A spin glass with local fields on the triangular lattice, repeating every 20 sites

The infinite triangular lattice consists of the integer points (x, y), with metric R² = x² + xy + y². Spins σ = ±1 have H = −Σ J σσ′ − Σ η σ, with bonds on the pairs at R² = 1. The couplings have periods (5,0) and (0,4). Counting x from 0 along each row, the rows y = 0 to 3 of a cell are abcde, fghij, klmno, pqrst. Two letters name a bond, which may cross into the next cell. Unless listed, J = 1 and η = 0.

Sample 1: J = −1 on bc, bg, cg, di, fg, fo, hi, jo, qr; η = −1 on d, r; η = 1 on n; η = 2 on a, e, p.
Sample 2: J = −1 on bg, bq, de, gh, hl, qr; η = −1 on i; η = 1 on j, m; η = −2 on q; η = 2 on e, h, r.
Sample 3: J = −1 on cd, cs, ei, fj, hl, ko, pq, rs; η = −1 on k; η = 1 on b, q; η = −2 on d; η = 2 on a.
Sample 4: J = −1 on ej, jn, lp, nr; η = −1 on c, h; η = 1 on a, q; η = −2 on k, o, t.

Bound each sample's ground-state energy per cell, E₀, over all configurations of the infinite lattice.

Per cell, E = −S + 2W, where S is the sum of the strengths |J| and |η|, and W is that sum over the broken (positive) terms. A loop with a negative product of J, or a path [a…b] with a negative product of J and its two end fields, must break one of these terms. If such loops and paths are weighted so that those through each term add to at most its strength, their total weight is at most W. Those tried here repeat no letter, paths have at most 6 terms, and loops must close in the infinite lattice.

Sample 1 has S = 69. Its shortest candidates have 3 terms ([de], [nr], bcg, bcr, bqr, cgh, dei, fgk, fko, him, jno, mqr), and the best weights give W ≥ 8. Breaking cg, cr, de, fk, hi, jn, nr, qr in every cell would pay for these, but gives bcsr no break. Allowing up to 4, 5, 6 terms (40, 139, 513 candidates) gives 19/2, 21/2, 11.
The certificate puts weight 1 on bcr, cgh, dei, fgk, him, mqr, [nr], ijon, [dtp], fjnso, [abglp]. So E₀ ≥ −69 + 2·11 = −47.
Setting σ = +1 on the whole cell breaks bc, bg, cg, di, fg, fo, hi, jo, qr, d, r (a single letter is a field), so W = 11 and E₀ = −47. The shortest loops and paths proved 73% of W.

Sample 2 has S = 71. Its shortest candidates have 3 terms ([ei], [hi], [ij], [im], [mq], abq, bcg, bfg, cgh, dei, det, hlm, mqr), and the best weights give W ≥ 7. Breaking ab, bg, ch, de, hl, mq, i in every cell would pay for these, but gives afbq no break. Allowing up to 4, 5 terms (49, 151 candidates) gives 8, 9.
The certificate puts weight 1 on bfg, cgh, det, hlm, mqr, [im], [epq], [eaq], abqlp. So E₀ ≥ −71 + 2·9 = −53.
Setting σ = +1 on the whole cell breaks bg, bq, de, gh, hl, qr, i, q, so W = 9 and E₀ = −53. The shortest loops and paths proved 78% of W.

Sample 3 has S = 67. Its shortest candidates have 3 terms (afj, apq, cdh, dei, eij, fjo, fko, ghl, hlm, kot, lpq, nrs), and the best weights give W ≥ 7. Breaking cd, ei, fj, hl, ko, nr, pq in every cell would pay for these, but gives chds no break. Allowing up to 4, 5 terms (43, 140 candidates) gives 10, 11.
The certificate puts weight 1 on afj, cdh, eij, fko, hlm, lpq, mnsr, [apk], [aed], crnos, [dimq]. So E₀ ≥ −67 + 2·11 = −45.
Setting σ = +1 on the whole cell breaks cd, cs, ei, fj, hl, ko, pq, rs, d, k, so W = 11 and E₀ = −45. The shortest loops and paths proved 64% of W.

Sample 4 has S = 70. Its shortest candidates have 3 terms (aej, eij, ijn, jno, klp, lpq, mnr, nrs), and the best weights give W ≥ 4. Breaking ej, jn, lp, nr in every cell would pay for these, but gives [afk] no break. Allowing up to 4 terms (36 candidates) gives 6.
The certificate puts weight 1 on eij, jno, lpq, mnr, [aet], [cbq]. So E₀ ≥ −70 + 2·6 = −58.
Setting σ = −1 on the whole cell breaks ej, jn, lp, nr, a, q, so W = 6 and E₀ = −58. The shortest loops and paths proved 67% of W.

All this took 0.3 s, with the cell's loops and paths already listed.